Error bounds on the π population of C2 in acrolein

Acrolein, C₃H₄O, is the planar all-trans zigzag CH₂–CH–CH–O, numbered 1 to 4 in that order. Its chain bonds lie in the yz plane at ±30° to +y, with the even atoms towards +z, and all its angles are 120°. It has C1–C2 = 1.34, C2–C3 = 1.48, C3–O4 = 1.22 and C–H = 1.09 Å. Ĥ is the Coulomb Hamiltonian of 4 π electrons (26 more are frozen) in 4 orbitals: π₁² π₂² of Hartree–Fock (RHF) in cc-pVDZ, and the 2 virtual π combinations closest to the STO-3G space. Its rounded integrals define a finite-basis problem, not the continuum one. Energies are in mEh, with totals counted from E(RHF) = −190.776 Eh. The Fock levels are π₁ −534 (50% on O4), π₂ −393 (43% on C1), π₃ 175 (34% on C1) and π₄ 351 (37% on C2). Percentages are uncertified weights of orbitals on atoms and, below, of vectors in excitations i → a of the RHF determinant (only the largest are listed).

ψ is the lowest of 20 ¹A′ states (in Cs), and A is the π population of C2, the number of electrons in its atomic orbital. Operators are projected on these states. Atomic orbitals are the valence STO-3G functions, projected on the active orbitals and Löwdin-orthogonalized. Enclose ⟨A⟩ in ψ from the means E, a and standard deviations σ, Δ of Ĥ, A in trial states φ: the normalized Møller–Plesset wavefunctions through a given order. A sharp floor under the second level may be used. Bounds are rounded outwards. Widths are taken from the printed bounds; other table entries, intermediate steps and diagnostics use unrounded values.

As an exception, ratios quoted in the text come from the printed numbers. Bounds on sin θ and the margin after ± are rounded up, and the worst-case cos θ down.

The one-electron matrix of A has the rounded eigenvalues 0 (×3), 1. Filling the unrounded ones from either end with 2 pairs gives A₋ = 0 ≤ A ≤ A₊ = 2. Shell by shell, RHF gives 2×0.0938 (π₁) + 2×0.4104 (π₂) ≈ 1.008. The determinant's Δ² = 2×0.388² (π₂ → π₄) + 2×0.230² (π₂ → π₃) + 2×0.185² (π₁ → π₄) + 2×0.110² (π₁ → π₃) ≈ 0.707², and its σ² = 208² is 20% π₁² → π₃², 19% π₁ π₂ → π₃ π₄ and 16% π₂² → π₃². The second ¹A′ level (21% π₁ → π₃), rounded down, is β = 319. A verified Cholesky factorization of Ĥ − β plus a rank-one term proves that only ψ lies below it (this step needs the whole matrix, and is not timed below).

Write ψ = φ cos θ + χ sin θ, with χ ⊥ φ. Any admixture of levels above β adds to the spread of φ's energy, so (Temple, Eckart) tan θ ≤ σ/(β − E), which for order 1 is 92.38/(319 + 43.0): at worst, sin θ = 0.2473 and cos θ = 0.9689. If B ⪰ 0 has mean b in φ, Cauchy–Schwarz gives ⟨B⟩ ≥ ⟨ψ|B|φ⟩²/b ≥ (b cos θ − Δ sin θ)²/b for a positive bracket (Weinhold). Here a = 1.007 and Δ = 0.6419. For B = A the bracket is 1.007×0.9689 − 0.6419×0.2473 = 0.817, so ⟨A⟩ ≥ 0.817²/1.007 ≈ 0.66. For B = 2 − A the bracket is 0.993×0.9689 − 0.6419×0.2473 = 0.803, so ⟨A⟩ ≤ 2 − 0.803²/0.993 ≈ 1.36. Without Δ, the bound a ± (A₊ − A₋) sin θ = 1.007 ± 0.495 is 1.4 times as wide.

The same steps for each trial state, with the milliseconds taken to find it, give:
φ | dimension | ms | E | σ | a | Δ | sin θ ≤ | lower | upper
RHF | 1 | <0.1 | 0.0 | 208 | 1.008 | 0.707 | 0.546 | 0.20 | 1.81
order 1 | 15 | 0.1 | −43.0 | 92.4 | 1.007 | 0.642 | 0.248 | 0.66 | 1.36
order 2 | 20 | 0.2 | −51.9 | 45.6 | 1.002 | 0.611 | 0.123 | 0.84 | 1.16
order 3 | 20 | 0.2 | −54.0 | 23.5 | 0.998 | 0.596 | 0.0629 | 0.92 | 1.08
order 4 | 20 | 0.3 | −54.5 | 12.1 | 0.996 | 0.589 | 0.0324 | 0.957 | 1.035
order 6 | 20 | 0.4 | −54.7 | 2.98 | 0.995 | 0.584 | 0.00797 | 0.985 | 1.005
order 8 | 20 | 0.5 | −54.7 | 0.656 | 0.9951 | 0.583 | 0.00176 | 0.9930 | 0.9972

The RHF value, 1.008398, is first excluded by order 6, and order 8 proves that correlation in this space lowers ⟨A⟩ by 0.0111 to 0.0154. The width at order 8 is 32% of 0.0132, the distance from RHF's 1.0084 to the uncertified true 0.9952.

Diagonalization (uncertified) gives E₀ = −54.66 and ⟨A⟩ = 0.99517, and locates the slack. For some of the trial states, the table compares the bound on sin θ that an exact E₀ would allow with the true value, and then shows what the error χ is made of and how much it changes ⟨A⟩:
φ | E − E₀ | Eckart's √((E − E₀)/(β − E₀)) | true sin θ | χ | unsigned cosine of χ and (A − a)φ | linear term, sin 2θ ⟨χ, Aφ⟩ | ⟨A⟩ − a
order 1 | 12 | 0.18 | 0.13 | 76% doubles | 0.077 | −0.013 | −0.012
order 2 | 2.8 | 0.087 | 0.066 | 62% doubles | 0.089 | −0.0071 | −0.0067
order 3 | 0.67 | 0.043 | 0.032 | 54% doubles | 0.078 | −0.0030 | −0.0029
order 4 | 0.16 | 0.021 | 0.015 | 52% doubles | 0.050 | −0.00087 | −0.00086
order 6 | 0.0087 | 0.0049 | 0.0034 | 56% doubles | 0.043 | 0.00017 | 0.00017

At order 2, the bound on sin θ is 1.9 times the truth: it allows for an error only 374 above E₀, while the root-mean-square excitation is 696. For order 2, (A − a)φ is 97% singles and χ mainly doubles, and taking the two as parallel overstates the linear term 11-fold.

With order 8's sin θ ≤ 0.00176, the same quantity at some other places is bounded too:
place | range | RHF | a | Δ | lower | upper
C1 | [0, 2] | 0.9308 | 0.9601 | 0.563 | 0.9581 | 0.9622
C3 | [0, 2] | 0.7437 | 0.8028 | 0.576 | 0.8007 | 0.8049
O4 | [0, 2] | 1.3171 | 1.2420 | 0.553 | 1.2400 | 1.2440

This proves the order C3 < C1 < C2 < O4.

Varying C2–C3, with new orbitals, order 8 gives:
C2–C3 | β − E | σ | sin θ ≤ | range | a | Δ | lower | upper
1.30 Å | 350 | 0.873 | 0.00250 | [0, 2] | 0.9915 | 0.598 | 0.9885 | 0.9946
1.48 Å | 374 | 0.656 | 0.00176 | [0, 2] | 0.9951 | 0.583 | 0.9930 | 0.9972
1.60 Å | 390 | 0.591 | 0.00152 | [0, 2] | 0.9958 | 0.577 | 0.9940 | 0.9976
1.80 Å | 415 | 0.556 | 0.00134 | [0, 2] | 0.9951 | 0.570 | 0.9936 | 0.9967